O(4) quantum rotors on the cross-linked ladder

Each site of the infinite cross-linked ladder (two legs, with both diagonals in every square) has a unit vector n with 4 components, whose squared angular momentum L² has levels l(l + 2). A site has 2 leg bonds, 1 rung bond and 2 diagonal bonds.
H = ½ Σ L_i² − 4 Σ_leg n_i·n_j − 4 Σ_rung n_i·n_j − 2 Σ_diagonal n_i·n_j.
Bound the ground-state energy per site, e.

Bounds are rounded outwards (lower ones down, upper ones up). Gaps come from the printed bounds.

Write the coupling as −8n·γn, where the matrix γ has 1/4 on leg bonds, 1/4 on rung bonds and 1/8 on diagonal bonds. Then −1 ≤ γ ≤ 1, and dropping L² gives e ≥ −8. Next give each bond the share |γ_ij| of its ends' kinetic energy. Its ground state is rotation invariant, and there it is |γ_ij| times the pendulum L² − 16 cos θ, with cos θ = n_i·n_j, which is tridiagonal on the zonal harmonics C_l, since cos θ C_l = ((l + 2)C_(l+1) + l C_(l−1))/(2l + 2). Its off-diagonal entries are negative, so putting any positive numbers in place of the C_l bounds it by the least ratio of a row's value to its C_l. Successive ratios C_l/C_(l−1) = 0.553, 0.384, 0.276, 0.207, 0.194, 1, 1, … give at least −8.848. The shares add up to ½ per site, so e ≥ −4.424.

Completing a square gives L_i² ≥ div F_i − F_i² for any tangent field F_i. For a matrix B = b(γ), let F_i be the part of (Bn)_i tangent to the sphere, and s = n_i·(Bn)_i. Then L_i² ≥ 3(B_ii − s) + s² − (Bn)_i², and s² − 3s ≥ −9/4. What is left of H is a quadratic form in unit vectors, which its extreme eigenvalue bounds, so
e ≥ (3/2) tr b − 9/8 − ½ max(b² + 16γ),
with the trace taken per site and the maximum over −1 ≤ γ ≤ 1. Closed walks, with steps u = 1/4, v = 1/4 and w = 1/8, give tr γ² = 2u² + v² + 2w² = 7/32, tr γ³ = 12uvw = 3/32, tr γ⁴ = 6u⁴ + 12u²v² + 36u²w² + v⁴ + 12v²w² + 6w⁴ = 251/2048 and tr γ⁵ = 120u³vw + 40uv³w + 120uvw³ = 95/1024, while tr γ = 0.
b = 3.29 − 2.43γ has tr b = 3.29 and b² + 16γ = 10.8241 + 0.0106γ + 5.9049γ² ≤ 16.74, so e ≥ −4.560.
b = 3.98 − 2.34γ − 1.26γ² has tr b ≈ 3.70438 and b² + 16γ = 15.8404 − 2.6264γ − 4.554γ² + 5.8968γ³ + 1.5876γ⁴ ≤ 16.145, so e ≥ −3.641.
b = 4.01 − 2.09γ − 1.01γ² − 0.56γ³ has tr b ≈ 3.73656 and b² + 16γ = 16.0801 − 0.7618γ − 3.7321γ² − 0.2694γ³ + 3.3609γ⁴ + 1.1312γ⁵ + 0.3136γ⁶ ≤ 16.123, so e ≥ −3.582.
The spherical model's b = √(16 − 16γ) has tr b ≥ 3.7897 by Gauss quadrature, so e ≥ −3.441, which is the spin-wave energy less 9/8.

From above, independent rotors with |ψ|² = exp(κ cos θ) have ⟨cos θ⟩ = m(κ) = I₂(κ)/I₁(κ) and energy (3/8)κm − 8m². At κ = 6.8, m = 0.7890 and e ≤ −2.968. The bound from a Jastrow state, |ψ|² = exp(−0.33 × potential energy), is only −0.965. If |ψ|² is the distribution of the directions of correlated Gaussian vectors, the bound is only −2.519.

The table collects the lower bounds, by the degree of b. Gaps to −2.968 are relative to the best trial state's |e|, 2.968.
method | e ≥ | gap | seconds
single bonds | −4.424 | 49% | –
degree 1 | −4.560 | 54% | 0.004
degree 2 | −3.641 | 23% | 0.004
degree 3 | −3.582 | 21% | 0.005
degree 5 | −3.498 | 18% | 0.01
degree 8 | −3.460 | 17% | 0.06
square root | −3.441 | 16% | 0.2
So −3.441 ≤ e ≤ −2.968. Second-order perturbation theory gives −(16 + 1/2 × 16 + 4)/12 ≈ −2.333, above a trial state. Spin waves give −8 + 3/2 × 3.790 ≈ −2.32, above a trial state.

With the coupling scaled, and the better lower bound's gap relative to the size of the upper bound:
factor | e ≥ (bonds) | e ≥ (square root) | e ≤ | state | gap
1/8 | −0.1571 | −0.0597 | −0.0341 | Jastrow | 75%
1/4 | −0.551 | −0.278 | −0.149 | Gaussian | 87%
1/2 | −1.67 | −1.11 | −0.74 | product | 50%
2 | −10.68 | −9.09 | −8.47 | product | 7.3%
4 | −24.20 | −21.76 | −20.95 | product | 3.9%
16 | −111.75 | −106.39 | −104.94 | product | 1.4%